Temple and Lehmann bounds for the Hellmann pseudopotential in the d wave

In the continuum in three dimensions, H = −½∇² + V(r) in atomic units, with V(r) = −1/r + 2e^(−0.1r)/r. Bound the lowest level E with ℓ = 2, using N-term polynomials in r times r³ e^(−0.125r) or in r² times r³ e^(−0.002r²) as reduced radial functions. Errors are relative to the binding energy.

Bounds are rounded outwards (lower ones down, upper ones up), and Temple's parameter ρ is rounded down. Errors and the gap come from the printed numbers.

Temple's bound, E ≥ ⟨H⟩ − σ²/(ρ − ⟨H⟩) with σ² = ⟨H²⟩ − ⟨H⟩², follows from (H − E)(H − ρ) ≥ 0. It needs a ρ above ⟨H⟩ and no higher than the rest of this sector's spectrum. Interval arithmetic shows V + 3/r² ≥ −0.011545 + 0.002187/sinh²(0.027r) − 0.03245963625 sech²(0.027r). That Pöschl–Teller potential, a constant plus ½[α²s(s − 1)/sinh²(αr) − α²b(b + 1) sech²(αr)] with α = 0.027, s = 3 and b = 8.95, adds ½[−α²(b − s − 2n)²] to that constant for n nodes. It therefore has its second level at −0.011545 + ½[−(0.027·3.95)²] ≈ −0.017232, so take ρ = −0.0173. For reference, node counting gives −0.023908127 < E < −0.023908126. The tables give the N-term Ritz upper bound, that state's variance and Temple bound, and Lehmann's lower bound. Brackets give errors from the middle of the node count's interval.

For u = r³ e^(−0.125r), Hu/u = −0.625/r − 0.0078125 + 2e^(−0.1r)/r. ⟨1/r⟩ = 1/24 ≈ 0.04166667 and ⟨e^(−0.1r)/r⟩ = 15625/2823576 ≈ 0.005533763, so ⟨H⟩ ≈ −0.0227866. The square is 0.390625/r² + 0.009765625/r + 0.00006103515625 − 2.5e^(−0.1r)/r² − 0.03125e^(−0.1r)/r + 4e^(−0.2r)/r², so ⟨H²⟩ ≈ 0.00081380 + 0.00040690 + 0.00006104 − 0.00096841 − 0.00017293 + 0.00044102 ≈ 0.00058142 and σ² ≈ 0.00006219. Temple subtracts 0.00006219/0.005487 ≈ 0.01133.
With u normalized and ru added, the matrices of 1, H and H² are S ≈ [[1, 28], [28, 896]], H ≈ [[−0.0227866, −0.654021], [−0.654021, −20.2054]] and G ≈ [[0.000581418, 0.0155622], [0.0155622, 0.463974]]. From the unrounded entries, Ritz's equation is λ² + 0.0356882λ + 0.000291698 ≈ 0. Lehmann's bound, the best Temple bound in the span, is the root below ρ of det(G − ρH − λ(H − ρS)), here λ² − 0.0228281λ − 0.00114164 ≈ 0.
N | Ritz | its σ² | its Temple bound | Lehmann
1 | −0.02278 (4.7%) | 0.0000622 | −0.0342 (43%) | −0.0342 (43%)
2 | −0.02301 (3.8%) | 0.0000287 | −0.0281 (18%) | −0.02425 (1.4%)
3 | −0.02375 (0.66%) | 2.97×10⁻⁶ | −0.02422 (1.3%) | −0.02409 (0.76%)
4 | −0.0238705 (0.16%) | 5.124×10⁻⁶ | −0.02466 (3.1%) | −0.02407 (0.68%)
6 | −0.023894 (0.059%) | 1.03×10⁻⁶ | −0.02406 (0.64%) | −0.023941 (0.14%)
8 | −0.02390768 (0.0019%) | 1.15×10⁻⁷ | −0.023926 (0.075%) | −0.0239160 (0.033%)
At N = 8 (80 ms), the Ritz state's innermost 1% of probability carries 90% of σ², and its outermost 1% carries 2%. The node count's ρ = −0.01666 would take Lehmann's bound to −0.02390858 (0.0019%).

For u = r³ e^(−0.002r²), Hu/u = −1/r + 0.014 − 0.000008r² + 2e^(−0.1r)/r. ⟨1/r⟩ = 8√10/(375√π) ≈ 0.038061314, ⟨r²⟩ = 875 and ⟨e^(−0.1r)/r⟩ ≈ 0.0036200987, so ⟨H⟩ ≈ −0.02382112. The square is 1/r² − 0.028/r + 0.000196 + 0.000016r − 0.000000224r² + 0.000000000064r⁴ − 4e^(−0.1r)/r² + 0.056e^(−0.1r)/r − 0.000032r e^(−0.1r) + 4e^(−0.2r)/r², so ⟨H²⟩ ≈ 0.0016000000 − 0.0010657168 + 0.0001960000 + 0.0004567358 − 0.0001960000 + 0.0000630000 − 0.0007764398 + 0.0002027255 − 0.0000564554 + 0.0001467416 ≈ 0.000570591 and σ² ≈ 3.145×10⁻⁶. Temple subtracts (3.145×10⁻⁶)/0.006521 ≈ 0.0004823.
Adding r²u gives S ≈ [[1, 875], [875, 984375]], H ≈ [[−0.0238211, −20.6425], [−20.6425, −21427.1]] and G ≈ [[0.000570591, 0.489714], [0.489714, 479.422]]. From the unrounded entries, Ritz's equation is λ² + 0.04000707λ + 0.0003853830 ≈ 0. Lehmann's is λ² + 0.03308971λ + 0.0002144101 ≈ 0.
N | Ritz | its σ² | its Temple bound | Lehmann
1 | −0.023821 (0.36%) | 3.15×10⁻⁶ | −0.02431 (1.7%) | −0.02431 (1.7%)
2 | −0.023845 (0.26%) | 3.34×10⁻⁶ | −0.02436 (1.9%) | −0.02425 (1.4%)
3 | −0.023859 (0.21%) | 3.50×10⁻⁶ | −0.02440 (2.1%) | −0.02424 (1.4%)
4 | −0.023868 (0.17%) | 2.97×10⁻⁶ | −0.02433 (1.8%) | −0.02411 (0.84%)
6 | −0.023887 (0.088%) | 1.81×10⁻⁶ | −0.02417 (1.1%) | −0.02405 (0.59%)
8 | −0.0238992 (0.037%) | 9.56×10⁻⁷ | −0.02405 (0.59%) | −0.023997 (0.37%)
At N = 8 (1.8 s), the Ritz state's innermost 1% of probability carries 72% of σ², and its outermost 1% carries 5%.

With ρ = −0.0173, the tables give at best −0.0239160 ≤ E ≤ −0.02390768, a gap of 0.035%.